Lower bounds from smaller clusters, for charges (−2, −2, +3, −2, +3) of masses (5, 5, 2, 2, 1) in a plane

Five point charges move in a continuous plane, with H = Σ pᵢ²/2mᵢ + Σᵢ<ⱼ qᵢqⱼ/rᵢⱼ and ħ = 1. Particles 1 to 5 have charges −2, −2, +3, −2, +3 and masses 5, 5, 2, 2, 1. E is the bottom of the spectrum, at zero total momentum, with identical particles symmetric in space. Labels such as 13 name groups of particles. Bound E by splitting H.

Bounds are rounded outwards (lower ones down, upper ones up). Gaps, and percentages of them, come from the printed numbers.

If H is split into pieces, E is at least the sum of their ground energies. An attraction −g/r with kinetic energy νk²/2, where the momentum k is conjugate to the separation, has the ground energy −2g²/ν. An isolated pair has ν = 1/mᵢ + 1/mⱼ:
attracting pairs | g | ν | energy alone
13, 23 | 6 | 0.7 | −720/7
15, 25 | 6 | 1.2 | −60
34 | 6 | 1 | −72
45 | 6 | 1.5 | −48

Drop the repulsions (12, 14, 24, 35) and divide each particle's kinetic energy equally among its attractions. Rounded down, the pairs get ν₁₃ = ν₂₃ = 4/15; ν₁₅ = ν₂₅ = 13/30; ν₃₄ = 5/12; ν₄₅ = 7/12, so E ≥ −2[2 × 36/(4/15) + 2 × 36/(13/30) + 36/(5/12) + 36/(7/12)] ≥ −1168.54. Better, particle 1 gives 0.75 to 13 and 0.25 to 15; 2 gives 0.75 to 23 and 0.25 to 25; 3 gives 0.5 to 13 and 0.5 to 23; 4 gives 0.8 to 34 and 0.2 to 45; 5 gives 0.35 to 15, 0.35 to 25 and 0.3 to 45. Then ν₁₃ = ν₁₅ = ν₂₃ = ν₂₅ = ν₃₄ = ν₄₅ = 0.4, and E ≥ −2[6 × 36/0.4] = −1080.00.

At zero total momentum p₁ can be eliminated, and any combination Σcₙpₙ with cⱼ − cᵢ = 1 (and c₁ = 0) is conjugate to the separation of i and j. A semidefinite program picks
k₁₃ = 0.525p₂ + p₃ + 0.523p₄ + 0.371p₅, ν₁₃ = 0.492
k₁₅ = 0.318p₂ + 0.224p₃ + 0.345p₄ + p₅, ν₁₅ = 0.633
k₂₃ = −0.525p₂ + 0.475p₃ − 0.002p₄ − 0.154p₅, ν₂₃ = 0.492
k₂₅ = −0.318p₂ − 0.093p₃ + 0.028p₄ + 0.682p₅, ν₂₅ = 0.633
k₃₄ = −0.297p₃ + 0.703p₄ + 0.125p₅, ν₃₄ = 0.623
k₄₅ = −0.07p₃ − 0.499p₄ + 0.501p₅, ν₄₅ = 0.724
To three decimals, Σνk² is 0.399p₂² + 0.699p₃² + 0.699p₄² + 1.198p₅² + 0.399p₂·p₃ + 0.399p₂·p₄ + 0.399p₂·p₅ + 0.399p₃·p₄ + 0.399p₃·p₅ + 0.4p₄·p₅, and twice the kinetic energy is 0.4p₂² + 0.7p₃² + 0.7p₄² + 1.2p₅² + 0.4p₂·p₃ + 0.4p₂·p₄ + 0.4p₂·p₅ + 0.4p₃·p₄ + 0.4p₃·p₅ + 0.4p₄·p₅. Unrounded, the latter minus the former is positive semidefinite. So E ≥ −2[2 × 36/0.492 + 2 × 36/0.633 + 36/0.623 + 36/0.724] ≥ −735.19.

A triple can also keep part of a repulsion. Each takes a positive part of the kinetic form, which fixes its three ν (rounded here, with their shares of the isolated values; the rest of each is spent in triples that lack that pair). Its energy is at least inf (hφ)/φ for its Hamiltonian h and any φ > 0 (Barta). Here log φ is a polynomial of 255 terms in compactified distances, and Bernstein expansions verify the infimum. With optimized shares:
135 (and likewise 235): potential −2.28/r₁₃ − 3.24/r₁₅ + 3.375/r₃₅, with ν₁₃ = 0.2254 (32%), ν₁₅ = 0.4159 (35%), ν₃₅ = 0.1149 (7.7%). Its pair 15 alone would have −50.48, and the triple is above −51.379.
123: potential −2.28/r₁₃ − 2.28/r₂₃ + 2.84/r₁₂, with ν₁₃ = 0.2451 (35%), ν₂₃ = 0.2451 (35%), ν₁₂ = 0.0278 (7.0%). Its pair 13 alone would have −42.42, and the triple is above −46.159.
134 (and likewise 234): potential −1.44/r₁₃ − 2.19/r₃₄ + 2.2/r₁₄, with ν₁₃ = 0.1477 (21%), ν₃₄ = 0.2980 (30%), ν₁₄ = 0.0609 (8.7%). Its pair 34 alone would have −32.19, and the triple is above −32.720.
345: potential −1.62/r₃₄ − 2.22/r₄₅ + 2.25/r₃₅, with ν₃₄ = 0.2447 (24%), ν₄₅ = 0.3838 (26%), ν₃₅ = 0.0421 (2.8%). Its pair 45 alone would have −25.68, and the triple is above −26.913.
125: potential −1.32/r₁₅ − 1.32/r₂₅ + 1.16/r₁₂, with ν₁₅ = 0.2356 (20%), ν₂₅ = 0.2356 (20%), ν₁₂ = 0.0081 (2.0%). Its pair 15 alone would have −14.79, and the triple is above −20.968.
145 (and likewise 245): potential −1.44/r₁₅ − 1.89/r₄₅ + 1.8/r₁₄, with ν₁₅ = 0.2331 (19%), ν₄₅ = 0.3435 (23%), ν₁₄ = 0.0292 (4.2%). Its pair 45 alone would have −20.80, and the triple is above −25.503, by a smaller φ of 71 terms.
So E ≥ −2 × 51.379 − 46.159 − 2 × 32.720 − 26.913 − 20.968 − 2 × 25.503 ≥ −313.25.

From above, 300 correlated Gaussians give E ≤ −219.77, in ball arithmetic. Relative to that energy:
pieces | E ≥ | gap | seconds
pairs, equal shares | −1168.54 | 432% | –
pairs, tuned shares | −1080.00 | 391% | –
pairs, mixed momenta | −735.19 | 235% | 0.02
triples | −313.25 | 43% | 350
Thus −313.25 ≤ E ≤ −219.77, from the row for triples. Triples close 82% of the gap that pairs leave.

The rest is uncertified. The triples' own trial energies add up to −305.05, so up to about 8.8% of their gap comes from bounding them, and the rest from the splitting. With the repulsions dropped, the best triples would give about −698. In the Gaussian state the repulsion is 58.8 (12), 88.8 (14, 24) and 101 (35), or 48% of the pairs' gap of 515.42. Each triple's mean in that state exceeds its bound. The last column is the loss, relative to |E|, of the best splitting without that triple and its copies.
triple | mean | excess, over all copies | loss without it
135 (×2) | −39.082 | 24.594 | 29%
123 | −37.037 | 9.122 | 11%
134 (×2) | −23.630 | 18.180 | 11%
345 | −16.221 | 10.692 | 2.8%
125 | −11.999 | 8.969 | 1.4%
145 (×2) | −14.547 | 21.912 | 9.9%

The relaxations' optimal ⟨1/r⟩, beside the Gaussian state's:
pairs | coupling | pairs' optimum | triples' optimum | Gaussians
12 | +4 | dropped | 11 | 14.7
13, 23 | −6 | 48.8 | 27 | 26.2
14, 24 | +4 | dropped | 8.5 | 11.1
15, 25 | −6 | 37.9 | 21 | 16.1
34 | −6 | 38.5 | 20 | 15.6
35 | +9 | dropped | 7.9 | 11.2
45 | −6 | 33.1 | 17 | 14.5